Boundary terms in a cluster bound for the Kondo lattice model on the Lieb lattice at n = 5/9

Spin-½ electrons move on an infinite two-dimensional lattice with sites A, B and C in each cell. Each site i also has a localized spin ½, labelled i′. Each cell's bonds, with the far end's cell offset in brackets, are A–B, A–C, B–A(1,0), C–A(0,1). Coordination numbers are 4 for A, and 2 for B and C.

  H = −Σ_bonds t T_ij + Σ_sites J_K S_i·S_i′,

with T_ij = Σ_σ (c†_iσ c_jσ + h.c.), n_i = n_i↑ + n_i↓ and S_i the spin at i. Here t = 1 and J_K = 0.5. There are n = 5/9 electrons per site, or 5/3 per cell, and e is the ground-state energy per site.

Take the cluster A00 B00 C00 A01, with sites numbered 1 to 4 in that order. Sites are named by position, so B10 is site B of cell (1,0). Which equalities between the means of equivalent operators raise its lower bound on e most, starting from equal weights?

Bounds are rounded outwards (lower ones down, upper ones up). Gaps and percentages come from the printed numbers.

Averaging a ground state over the lattice's symmetries keeps its energy and gives equivalent terms equal means. The equivalent sites are B ~ C. So if a cluster operator h has the same total coefficient, for each type of term, as one cell of H − μ Σ n_i, then 3e − (5/3)μ = ⟨h⟩, which is at least the lowest level λ of h over all sectors of particle number and Sᶻ. Each bound has its own best μ, and a cluster's means refer to a mixture of the lowest states of h with the right density. The cluster has the bonds 12 13 34. Equal weights give
  h = −(4/3)(T_12 + T_13 + T_34) + 0.25(S_1·S_1′ + S_4·S_4′) + 0.5(S_2·S_2′ + S_3·S_3′) − μ[0.5(n_1 + n_4) + (n_2 + n_3)],
and e ≥ −1.5411 at μ ≈ −1.35. The largest sector has 346 states. Some of the means that should agree are (uncertified)
  S_1·S_1′ −0.050, S_4·S_4′ −0.118;
  S_2·S_2′ −0.078, S_3·S_3′ −0.049;
  T_12 1.037, T_13 1.321, T_34 1.031;
  n_1 0.894, n_4 0.496;
  n_2 0.330, n_3 0.642.

Upper bounds come from trial states. Uncorrelated sites, filled at random so as to minimize just the on-site terms, have energy −5/24. A Fermi sea among frozen local spins (hardly any net spin) gives e ≤ −1.1774. Separate strips holding 7/8 of the bonds, in matrix-product states of bond dimension 50, give e ≤ −1.1015. A gap is the distance from a lower bound to −1.1774, relative to the energy −5/24 + 1.1774 ≈ 0.9691 gained over the uncorrelated sites.

If operators F and G are equivalent in the lattice, a multiple of F − G may be added to h, and the best one forces ⟨F⟩ = ⟨G⟩. We write X_ij = Σ_σ (c†_iσ c_jσ + h.c.) n_i,−σ, Y_ij = Σ_σ (c†_iσ c_jσ + h.c.)(n_i,−σ − n_j,−σ)² and S_ij = ½ c†_i σ c_j + h.c. (σ being the Pauli matrices). For the five types of operator whose means disagree most, among simple ones on up to three orbitals, imposing just the most violated relation gives
  S_1′·S_2′ − S_1′·S_3′, with mean 0.423: e ≥ −1.5405;
  n_1 − n_4, with mean 0.398: e ≥ −1.5199;
  Y_13 − Y_34, with mean 0.388: e ≥ −1.5294;
  X_13 − X_43, with mean 0.357: e ≥ −1.5233;
  n_1 S_1′·S_2′ − n_1 S_1′·S_3′, with mean 0.351: e ≥ −1.5405.
Each step below makes such trials and keeps the best, reoptimizing all coefficients. An arrow is a translation, and ~ another symmetry.
step | F | G | their sites | ⟨F⟩, ⟨G⟩ before | both after | lower bound | its rise as a share of the starting gap
1 | n_1 | n_4 | A00 → A01 | 0.894, 0.496 | 0.712 | −1.5199 | 5.8%
2 | n_3 | n_2 | C00 ~ B00 | 0.663, 0.291 | 0.467 | −1.4836 | 10%
3 | S_1′·S_2′ | S_1′·S_3′ | A00 B00 ~ A00 C00 | 0.220, −0.475 | 0.085 | −1.4824 | 0.3%
4 | S_3·S_3′ | S_2·S_2′ | C00 ~ B00 | −0.035, −0.129 | −0.047 | −1.4765 | 1.6%
5 | T_12 | T_13 | A00 B00 ~ A00 C00 | 1.143, 1.025 | 1.085 | −1.4678 | 2.4%
6 | S_1·S_1′ | S_4·S_4′ | A00 → A01 | −0.038, −0.189 | −0.064 | −1.4616 | 1.7%
7 | S_1′·S_13 | S_1′·S_12 | A00 C00 ~ A00 B00 | 0.001, −0.125 | −0.034 | −1.4595 | 0.6%
8 | S_1·S_3′ | S_3′·S_4 | A00 C00 ~ C00 A01 | −0.013, −0.113 | −0.022 | −1.4577 | 0.5%
9 | S_1′·S_3′ | S_3′·S_4′ | A00 C00 ~ C00 A01 | 0.246, −0.084 | 0.245 | −1.4577 | 0%
10 | S_4′·S_34 | S_1′·S_12 | A01 C00 ~ A00 B00 | −0.035, −0.041 | −0.039 | −1.4577 | 0%

At step 2 the largest mismatch, 0.662 between S_1′·S_2′ and S_1′·S_3′, would have gained 0.0009, against 0.0363 for the one kept. Steps 3, 7, 8, 9 and 10 bring in operators that h did not contain. Rounded to three decimals, which removes step 3, the final certificate, at μ = −1.49, adds to h
  0.426(n_1 − n_4) + 1.029(n_3 − n_2) + 0.5(S_3·S_3′ − S_2·S_2′) + 0.355(T_12 − T_13) + 0.271(S_1·S_1′ − S_4·S_4′) + 0.068(S_1′·S_13 − S_1′·S_12) + 0.09(S_1·S_3′ − S_3′·S_4) + 0.008(S_1′·S_3′ − S_3′·S_4′) + 0.046(S_4′·S_34 − S_1′·S_12).
With 0, 1, 2, … electrons the lowest levels are about −0.01, −1.17, −1.890, −1.890, −1.889, −0.79, 0.73, 4.34, 8.93. The proved minimum gives e ≥ [−1.8898 − 1.49 × 5/3]/3 ≥ −1.4578. Keeping more decimals of the minimum gives −1.4577.

Optimizing the weights of H's terms imposes 6 relations and gives −1.4622. Whole families (on any orbitals, primed or not), with d_i = n_i↑ n_i↓, P_ij = c†_i↑ c†_i↓ c_j↓ c_j↑ + h.c. and R_kij = c†_k↑ c†_k↓ (c_i↓ c_j↑ + c_j↓ c_i↑) + h.c., add to that:
family | more relations | lower bound | share of that gap closed
+ S_k·S_ij | 10 | −1.4576 | 1.6%
+ n_k S_i·S_j | 28 | −1.4577 | 1.6%
+ S_i·S_j | 10 | −1.4578 | 1.5%
+ d_k S_i·S_j | 28 | −1.4592 | 1.1%
+ Y_ij | 2 | −1.4618 | 0.1%
+ n_i d_j | 6 | −1.4618 | 0.1%
+ X_ij | 6 | −1.4619 | 0.1%
+ the families on up to two orbitals together | 32 | −1.4578 | 1.5%
+ the families on up to three orbitals together | 104 | −1.4574 | 1.7%
The single families' largest mismatches at the optimized weights are S_1′·S_13 0.008 against S_1′·S_12 −0.145; n_4 S_3′·S_4′ 0.155 against n_1 S_1′·S_3′ −0.217; S_3′·S_4′ 0.206 against S_1′·S_3′ −0.328; d_4 S_3′·S_4′ 0.028 against d_1 S_1′·S_3′ −0.036; Y_13 0.614 against Y_12 0.585; n_2 d_1 0.009 against n_3 d_1 0.007; X_13 0.381 against X_12 0.366.
The families P_ij, d_k T_ij, n_i n_j, d_i, n_k T_ij, d_i d_j and R_kij, with 14 relations in all, gain next to nothing alone and have no row. The last row took 32 s from a warm start, and the ten chosen relations reach 99.6% of its gain over their starting point.

The gap 0.2800 of the best bound splits among the terms of H by the difference of their uncertified means:
term | coefficient per site | mean in the bound | in the best trial state | part of the gap
S_i·S_i′ on A | 1/6 | −0.0500 | −0.0146 | 0.006
S_i·S_i′ on B and C | 1/3 | −0.0459 | −0.0109 | 0.012
T_ij | −4/3 | 1.0753 | 0.8785 | 0.262

Result: −1.4574 ≤ e ≤ −1.1774, a gap of 29%. The lower bound comes from adding the families on up to three orbitals together, by a separate certificate that is not shown.